Weighted clusters for the SU(3) Heisenberg model on the maple-leaf lattice, J = (0.8, 0.2, 1)

SU(3) spins, each with three colours, sit on the infinite maple-leaf lattice (3⁴.6). Its 2D cell has six sites (A1 to A6), and A4(0,−1) is A4 shifted by (0,−1) cells. Each cell's 15 bonds form three symmetry classes:
class 1, J₁ = 0.8: A1–A2, A1–A5, A2–A5, A3–A4, A3–A6, A4–A6 (making triangles)
class 2, J₂ = 0.2: A1–A4(0,−1), A2–A6, A3–A5(−1,0) (making dimers)
class 3, J₃ = 1: A1–A3(1,0), A1–A6(0,−1), A2–A3, A2–A4(0,−1), A4–A5(−1,0), A5–A6 (making hexagons)
H = Σ J Pᵢⱼ counts each bond once. Pᵢⱼ swaps two sites' colours. Bound the ground-state energy per site, e.

Bounds are rounded outwards (lower ones down, upper ones up). Unless stated otherwise, gaps and percentages come from the printed numbers.

Let p₁, p₂, p₃ be the means of ⟨P⟩ over each class. Then e = 0.8 p₁ + 0.1 p₂ + p₃. The contents of Young diagrams with at most three rows show p₂ + 2p₃ ≥ −2 on a three-arm star (A1, A3(1,0), A4(0,−1), A6(0,−1)) and 2p₁ + 2p₃ ≥ −2 on a four-arm star (A1, A2, A5, A3(1,0), A6(0,−1)). Multiplying by 0.1 and 0.4 and summing gives e ≥ −1.0000.

Any state bounds e from above. These repeat a unit along the given cell vectors, perhaps with commuting or disjoint gates on top, so that interval arithmetic can evaluate them on the infinite lattice.
optimized unit | repeated by | e ≤
18 unentangled spins | (1,2) (1,−1) | 10⁻⁶
two 9-site and one 6-site cluster | (2,0) (1,2) | −0.4644
two 9-site and one 6-site cluster joined by four 3-site and six 2-site gates | (2,0) (1,2) | −0.5292

For Anderson's cluster bound, spread one cell's total couplings, 4.8 for p₁, 0.6 for p₂ and 6 for p₃, over the matching terms in a cluster, to make an operator W. Averaged over its symmetry copies, ⟨W⟩ = 6e in the ground state, so e ≥ λ/6 for its lowest eigenvalue λ. The weights can be tuned, and other terms added with weights that cancel over equivalent places, since neither changes that average. These are five of 38 clusters tried with tuned weights, each the best trade-off of bound and simplicity in its size range, except IV, picked as a weaker contrast:
I, A1 with four of its five neighbours: A1, A6(0,−1), A4(0,−1), A2, A3(1,0)
II, A1 with its five neighbours and one further site: A1, A3(1,0), A5, A2, A4(0,−1), A6(0,−1), A5(0,−1)
III, A1 with its five neighbours and three further sites: A1, A3(1,0), A5, A2, A4(0,−1), A6(0,−1), A4(1,0), A6(1,0), A2(1,0)
IV, a class-1 triangle with its six neighbours: A1, A2, A5, A6, A3(1,0), A4(0,−1), A3, A4(1,0), A6(0,−1)
V, a triangle with its seven neighbours and one further site: A1, A5, A3(1,0), A4(1,0), A2, A6(1,0), A2(1,0), A4(0,−1), A6(0,−1), A6, A1(1,1)

The table has certified lower bounds on e, with the number of free weights in brackets. The gap is from a row's best bound to the best trial state's energy, relative to 1.1625, that state's depth below the infinite-temperature energy 19/30.
cluster | sites | bonds by class | equal weights | tuned weights | added pair terms | added three-site terms | gap | seconds
I | 5 | 2+1+3 | −1.0482 | −0.9594 (3) | none free | −0.9594 (5) | 37% | 0.1
II | 7 | 4+2+4 | −1.0260 | −0.8414 (7) | −0.8112 (10) | −0.7969 (18) | 23% | 0.3
III | 9 | 7+3+5 | −0.9332 | −0.7744 (12) | −0.7666 (20) | −0.7465 (49) | 19% | 3
IV | 9 | 6+3+6 | −0.8870 | −0.8411 (2) | none free | −0.8390 (4) | 27% | 0.6
V | 11 | 7+5+7 | −0.8871 | −0.7609 (16) | −0.7447 (36) | not run | 19% | 13
On V, tuned weights close 35% of the gap from −0.8871 and added pair terms 4.5%.

Number the sites of III from 1 to 9. Each row's terms share its weight evenly.
for | terms | equal weight | mean in a ground state of that W | tuned weight
p₁ | 1–3 | 24/35 | −0.077 | 0.84
p₁ | 1–4 | 24/35 | 0.487 | 1.453
p₁ | 2–7 | 24/35 | 0.244 | 0.997
p₁ | 2–8 | 24/35 | −0.542 | 0.724
p₁ | 3–4 | 24/35 | −0.367 | 0.009
p₁ | 5–6 | 24/35 | −0.584 | 0.684
p₁ | 7–8 | 24/35 | −0.546 | 0.093
p₂ | 1–5 | 0.2 | −0.089 | 0.049
p₂ | 2–3 | 0.2 | 0.536 | 0.491
p₂ | 8–9 | 0.2 | −0.542 | 0.06
p₃ | 1–2 | 1.2 | −0.388 | 2.335
p₃ | 1–6 | 1.2 | −0.830 | 1.525
p₃ | 2–9 | 1.2 | −0.895 | 0.936
p₃ | 3–7 | 1.2 | −0.900 | 0.533
p₃ | 4–5 | 1.2 | −0.846 | 0.671
Equal weights let p₁ be −0.584 on 5–6 but 0.487 on the equivalent 1–4. Tuning gives these two terms the weights 0.68 and 1.5, and both means become −0.418 in a mixture of the tuned W's lowest states. For the Young diagrams [3,3,3], [4,3,2], [5,2,2], [4,4,1], [5,3,1], W's lowest levels are −4.6466, −4.6466, −4.6456, −4.6171, −4.6020, and no other sector goes below the least of them. With these rounded weights, interval Cholesky factorization proves W ≥ −4.6467, so e ≥ −0.7745. The table's −0.7744 comes from a separate certificate, with the weights tuned to seven decimals.

That optimum still tells apart operators that the lattice makes equivalent. Added terms equalize the sets (a), (b) and (c) in turn, each the best of up to four tried, using six of the eight further free weights.
set | added terms | mean just before its turn | weight
(a) | P on 1–8 | 0.335 | 0.215
(a) | P on 3–6 | 0.011 | −0.115
(a) | P on 4–7 | 0.087 | −0.1
(b) | P on 2–4 | 0.393 | 0.128
(b) | P on 3–5 | 0.380 | −0.004
(b) | P on 3–8 | 0.364 | −0.008
(b) | P on 7–9 | 0.144 | −0.116
(c) | P on 1–9 | 0.295 | 0.112
(c) | P on 2–6 | 0.185 | −0.112
The 15 earlier weights are now 1.108, 1.34, 1.117, 0.574, 0.089, 0.542, 0.03, 0.129, 0.392, 0.079, 2.288, 1.586, 0.946, 0.571, 0.609. With this rounding, W ≥ −4.5999, so e ≥ −0.7667, a gain of 0.0078. With unrounded weights, the three steps bring 47%, 40% and 13% of the gain. The table's −0.7666 comes from a separate certificate, with all 20 free weights tuned to seven decimals.

The best lower bound is the table's entry for V with added pair terms, whose certificate isn't printed. So −0.7447 ≤ e ≤ −0.5292, which is 0.5292 to 0.7447 below the unentangled state's 0.
uncertified mean | optimum of cluster V | best trial state | difference × coefficient in e
p₁ | −0.4001 | −0.3477 | 0.0419
p₂ | 0.4612 | 0.6327 | 0.0172
p₃ | −0.4707 | −0.3143 | 0.1564
The last column adds up to 0.2155, which is cluster V's gap.

Retuning cluster III, without added terms, at other values of J₂ gives these bounds, beside its uncertified means:
J₂ | e ≥ | p₁ | p₂ | p₃
−0.4 | −0.9880 | −0.45 | 0.80 | −0.47
−0.2 | −0.9097 | −0.45 | 0.77 | −0.47
0 | −0.8356 | −0.45 | 0.71 | −0.47
0.4 | −0.7694 | −0.39 | −0.24 | −0.41
0.6 | −0.8071 | −0.34 | −0.45 | −0.40
1 | −0.9107 | −0.27 | −0.58 | −0.40
Used as a trial state at another J₂, the original ground state has energy e + (0.5 p₂)(J₂ − 0.2), which can't be below that row's bound. Since e ≤ −0.5292, J₂ = 1 gives p₂ ≥ (−0.9107 + 0.5292)/0.4 ≥ −0.954.